Boundary terms in a cluster bound for the Hubbard model on a chain with hexagons and four sites per cell at n = 1

Spin-½ electrons move on an infinite one-dimensional lattice with sites A, B, C and D in each cell. Each cell's bonds, with the far end's cell offset in brackets, are of five types:
  α: A–B
  β: B–D
  γ: C–D
  δ: A–A(1)
  ζ: D–D(1)
Coordination numbers are 3 for A, 2 for B, 1 for C, and 4 for D.

  H = −Σ_bonds t T_ij + Σ_sites (U/2) q_i²,

with T_ij = Σ_σ (c†_iσ c_jσ + h.c.) and q_i = n_i − 1. Here t = 1 and U = 1. There is n = 1 electron per site, and e is the ground-state energy per site.

Take the clusters I = A0 B0 C0 D0 A1 and II = A0 B0 C0 D0 D1, with sites numbered 1 to 5 in that order. Sites are named by position, so B1 is site B of cell 1. Which equalities between the means of equivalent operators raise their lower bound on e most, starting from equal weights?

Bounds are rounded outwards (lower ones down, upper ones up). Gaps and percentages come from the printed numbers.

Averaging a ground state over the lattice's symmetries keeps its energy and gives equivalent terms equal means. So if a cluster operator h has the same total coefficient, for each type of term, as one cell of H, then 4e = ⟨h⟩, which is at least the lowest level λ of h over all sectors of particle number and Sᶻ. Particle–hole symmetry makes a chemical potential unnecessary. A cluster's means refer to the lowest state of h, or to a mixture if there are several. Cluster I has the bonds α 12, β 24, γ 34, δ 15. Cluster II has the bonds α 12, β 24, γ 34, ζ 45. Equal weights on all their symmetric copies give
  h on I = −0.5(T_12 + T_24 + T_34) − T_15 + (1/6)(q_1² + q_4² + q_5²) + 0.25(q_2² + q_3²),
  h on II = −0.5(T_12 + T_24 + T_34) − T_45 + (1/6)(q_1² + q_4² + q_5²) + 0.25(q_2² + q_3²),
and, adding the two λ, e ≥ −1.5467. The largest sector has 100 states. Some of the means that should agree are (uncertified)
  q_1² in I 0.466, q_5² in I 0.456, q_1² in II 0.405;
  q_2² in I 0.338, q_2² in II 0.413;
  q_3² in I 0.316, q_3² in II 0.130;
  q_4² in I 0.441, q_4² in II 0.470, q_5² in II 0.448;
  T_12 in I 0.697, T_12 in II 1.875;
  T_24 in I 1.294, T_24 in II 0.584;
  T_34 in I 1.437, T_34 in II 0.753.

Upper bounds come from trial states. Uncorrelated sites, filled at random so as to minimize just the on-site terms, have energy 0. A Hartree–Fock state in a doubled cell (local spins up to 0.15, hardly any net spin) gives e ≤ −1.0910. Matrix-product states of bond dimension 16, 40 and 100 give e ≤ −1.0538, −1.0946 and −1.1088. A gap is the distance from a lower bound to −1.1088, relative to the energy 1.1088 gained over the uncorrelated sites.

If operators F and G are equivalent in the lattice, a multiple of F − G may be added to h, and the best one forces ⟨F⟩ = ⟨G⟩. We write S_i for the spin at i and Y_ij = Σ_σ (c†_iσ c_jσ + h.c.)(n_i,−σ − n_j,−σ)². For the five types of operator whose means disagree most, among simple ones on up to three orbitals, imposing just the most violated relation gives
  Y_12 in II − Y_12 in I, with mean 1.391: e ≥ −1.4623;
  T_12 in II − T_12 in I, with mean 1.178: e ≥ −1.4651;
  Y_34 in I − Y_34 in II, with mean 0.713: e ≥ −1.5310;
  T_24 in I − T_24 in II, with mean 0.710: e ≥ −1.5276;
  T_34 in I − T_34 in II, with mean 0.684: e ≥ −1.5309.
Each step below makes such trials and keeps the best, reoptimizing all coefficients. An arrow is a translation, and ~ another symmetry.
step | F | G | their sites | ⟨F⟩, ⟨G⟩ before | both after | lower bound | its rise as a share of the starting gap
1 | Y_12 in II | Y_12 in I | A0 B0 → A0 B0 | 1.794, 0.403 | 0.708 | −1.4623 | 19%
2 | T_34 in I | T_34 in II | C0 D0 → C0 D0 | 1.514, 0.737 | 1.002 | −1.4417 | 4.7%
3 | Y_24 in I | Y_24 in II | B0 D0 → B0 D0 | 1.266, 0.380 | 0.634 | −1.3935 | 11%
4 | q_4² T_12 in II | q_4² T_12 in I | D0 A0 B0 → D0 A0 B0 | 0.618, 0.429 | 0.585 | −1.3904 | 0.7%
5 | T_24 in I | T_24 in II | B0 D0 → B0 D0 | 1.134, 0.942 | 1.080 | −1.3840 | 1.5%
6 | q_1² in I | q_1² in II | A0 → A0 | 0.471, 0.317 | 0.457 | −1.3814 | 0.6%
7 | q_3² T_12 in II | q_3² T_12 in I | C0 A0 B0 → C0 A0 B0 | 0.345, 0.206 | 0.297 | −1.3782 | 0.7%
8 | T_12 in II | T_12 in I | A0 B0 → A0 B0 | 1.335, 1.226 | 1.287 | −1.3751 | 0.7%
9 | S_2·S_4 in II | S_2·S_4 in I | B0 D0 → B0 D0 | −0.133, −0.214 | −0.139 | −1.3727 | 0.5%

Steps 1, 3, 4, 7 and 9 bring in operators that h did not contain. Rounded to three decimals, the final certificate adds to h
  0.106(Y_12 in II − Y_12 in I) + 0.497(T_34 in I − T_34 in II) + 0.066(Y_24 in I − Y_24 in II) + 0.101(q_4² T_12 in II − q_4² T_12 in I) + 0.335(T_24 in I − T_24 in II) + 0.205(q_1² in I − q_1² in II) + 0.181(q_3² T_12 in II − q_3² T_12 in I) + 0.205(T_12 in II − T_12 in I) + 0.211(S_2·S_4 in II − S_2·S_4 in I).
With 0, 1, 2, … electrons the lowest levels are about 1.20, −0.50, −2.09, −2.257, −2.268, −2.268, −2.268, −2.257, −2.09, −0.50, 1.20 on I; 0.79, −1.04, −2.83, −3.05, −3.222, −3.222, −3.222, −3.05, −2.83, −1.04, 0.79 on II. The proved minima give e ≥ [−2.2685 − 3.2222]/4 ≥ −1.3727.

Optimizing the weights of H's terms imposes 9 relations and gives −1.3719. Whole families, with P_ij = c†_i↑ c†_i↓ c_j↓ c_j↑ + h.c., X_ij = Σ_σ (c†_iσ c_jσ + h.c.)(n_i,−σ − ½), S_ij = ½ c†_i σ c_j + h.c. (σ being the Pauli matrices) and R_kij = c†_k↑ c†_k↓ (c_i↓ c_j↑ + c_j↓ c_i↑) + h.c., add to that:
family | more relations | lower bound | share of that gap closed
+ S_i·S_j | 7 | −1.3685 | 1.3%
+ q_k² S_i·S_j | 12 | −1.3690 | 1.1%
+ Y_ij | 5 | −1.3696 | 0.9%
+ P_ij | 7 | −1.3698 | 0.8%
+ T_ij | 2 | −1.3700 | 0.7%
+ q_i q_j | 7 | −1.3702 | 0.6%
+ S_k·S_ij | 4 | −1.3704 | 0.6%
+ q_i² q_j² | 7 | −1.3706 | 0.5%
+ R_kij | 4 | −1.3710 | 0.3%
+ q_k T_ij | 4 | −1.3712 | 0.3%
+ X_ij | 4 | −1.3713 | 0.2%
+ q_k² T_ij | 8 | −1.3713 | 0.2%
+ the families on up to two orbitals together | 39 | −1.3654 | 2.5%
+ the families on up to three orbitals together | 71 | −1.3653 | 2.5%
The first eight families' largest mismatches at the optimized weights are S_2·S_4 in II −0.145 against S_2·S_4 in I −0.218; q_4² S_1·S_3 in I 0.0001 against q_4² S_1·S_3 in II −0.033; Y_34 in I 0.893 against Y_34 in II 0.688; P_15 in II 0.204 against P_45 in I 0.130; T_45 in I −1.052 against T_15 in II −1.246; q_4 q_5 in I −0.130 against q_1 q_5 in II −0.204; S_4·S_23 in I −0.125 against S_4·S_23 in II −0.228; q_3² q_4² in I 0.192 against q_3² q_4² in II 0.121.
The last row took 6 s from a warm start, and the nine chosen relations reach 96% of its gain over their starting point.

The gap 0.2565 of the best bound splits among the terms of H by the difference of their uncertified means:
term | coefficient per site | mean in the bound | in the best trial state | part of the gap
q_i² on C | 0.125 | 0.197 | 0.359 | 0.020
T_ij on α bonds | −0.25 | 1.388 | 1.445 | −0.014
T_ij on β bonds | −0.25 | 1.101 | 0.936 | 0.041
T_ij on γ bonds | −0.25 | 0.995 | 1.419 | −0.106
T_ij on δ bonds | −0.25 | 1.418 | 0.821 | 0.149
T_ij on ζ bonds | −0.25 | 1.317 | 0.647 | 0.168
Three smaller terms, not listed, make up −0.001.

Result: −1.3653 ≤ e ≤ −1.1088, a gap of 23%. The lower bound comes from adding the families on up to three orbitals together, by a separate certificate that is not shown. The best mean-field energy found, −1.0910, is too high by 0.0178 to 0.2743.